Relaxation rate of a birth–death process with mate-limited reproduction

A count n = 0, 1, 2, … rises by one at rate b(n) = 8 + 6n²/(n + 1) (inflow + mate-limited reproduction) and falls by one at rate d(n) = 0.02n(n − 1)(n − 2) + 4 min(n, 3) (three-body loss + service). Bound the generator's gap Δ, with no cut-off on n.

Bounds are rounded outwards (lower ones down, upper ones up), and the constant B in Hardy's inequality is rounded up. Percentages come from the printed bounds.

For any observable f, the differences f(n+1) − f(n) decay under a tridiagonal matrix whose row n is −d(n), a(n) = b(n) + d(n+1), −b(n+1). Constants drop out, so its lowest level is Δ. A positive trial vector with successive ratios v(n) gives Chen's Barta-type bound Δ ≥ inf κ(n), κ = a(n) − d(n)/v(n−1) − b(n+1)v(n).
With v = 1, κ = (3n⁴ + 6n³ − 303n² − 906n − 300)/[50(n + 1)(n + 2)] for n ≥ 3, and runs 1, −1, −1.38, −5.34, −5.08, −163/35, …. Its least value is at n = 3, and gives no bound.

From π(n+1)/π(n) = b(n)/d(n+1), the equilibrium π runs 0.000012, 0.000023, 0.000032, 0.000043, 0.000073, 0.00015, 0.00035, 0.00083, 0.0020, 0.0045, 0.0098, 0.0192, 0.0342, 0.0550, 0.0795, 0.1031, 0.1203, 0.1264, 0.1199, 0.1031, 0.0806, 0.0574, …, with median 17. Hardy's inequality gives Δ ≥ 1/(4B), where B is the largest product of a tail's probability and the resistance Σ1/(πb) between it and the median. From the unrounded π, the largest on each side are 0.0000351 × 7739 for n ≤ 1 and 0.222 × 0.235 for n ≥ 20. So Δ ≥ 1/(4 × 0.272) ≥ 0.919.

To force κ ≥ x, take p(n) = b(n+1)v(n) from the pivots p(n) = a(n) − x − b(n)d(n)/p(n−1). Long values of b, d and a are shown to five digits, but used unrounded:
n | b | d | a | p at x = 2.29, rounded down | at 2.3, up
0 | 8 | 0 | 12 | 9.71 | 9.7
1 | 11 | 4 | 19 | 12.178 | 12.164
2 | 16 | 8 | 28.12 | 15.319 | 15.298
3 | 21.5 | 12.12 | 33.98 | 14.679 | 14.647
4 | 27.2 | 12.48 | 40.4 | 14.984 | 14.925
5 | 33 | 13.2 | 47.4 | 16.038 | 15.915
6 | 272/7 | 14.4 | 1927/35 | 17.878 | 17.599
7 | 44.75 | 16.2 | 63.47 | 20.63 | 19.978
8 | 152/3 | 18.72 | 5456/75 | 24.48 | 22.971
9 | 56.6 | 22.08 | 83 | 29.659 | 26.296
10 | 688/11 | 26.4 | 5189/55 | 36.382 | 29.253
11 | 68.5 | 31.8 | 106.9 | 44.736 | 30.136
12 | 968/13 | 38.4 | 120.78 | 54.576 | 23.601
13 | 563/7 | 46.32 | 136.11 | 65.556 | −24.042
14 | 86.4 | 55.68 | 153 | 77.326 | –
15 | 92.375 | 66.6 | 171.575 | 89.723 | –
16 | 1672/17 | 79.2 | 16316/85 | 102.84 | –
17 | 313/3 | 93.6 | 16069/75 | 117 | –
18 | 2096/19 | 109.92 | 238.60 | – | –
As p(17) ≥ b(18), continue with v = 1. Then κ(18 + j) − 2.29 ≥ (6j⁴ + 444j³ + 11477j² + 119073j + 383260)/[100(j + 19)(j + 20)] ≥ 0, so Δ ≥ 2.29. The pivot −24.042 shows that a finite block has a level at or below 2.3, so Δ ≤ 2.3.

The same two tests, with x optimized:
pivots kept | tail v | Δ ≥ | Δ ≤ | width over the best upper bound | seconds
4 | 1 | none | 4.49 | – | 0.1
7 | 1 | none | 2.60 | – | 0.1
11 | 1 | none | 2.315 | – | 0.1
14 | 1 | 1.80 | 2.2990 | 22% | 0.1
18 | 1 | 2.2926 | 2.29539 | 0.12% | 0.08
21 | 1 | 2.29444 | 2.29479 | 0.015% | 0.09
25 | 1 | 2.29460 | 2.29463 | 0.0013% | 0.1

So 2.29460 ≤ Δ ≤ 2.29463, a width of 0.0013% of the upper bound. Hardy reaches 40% of that bound. The test function n has ⟨b⟩/Var n ≈ 105/10.2, about 4.49 times that bound (uncertified).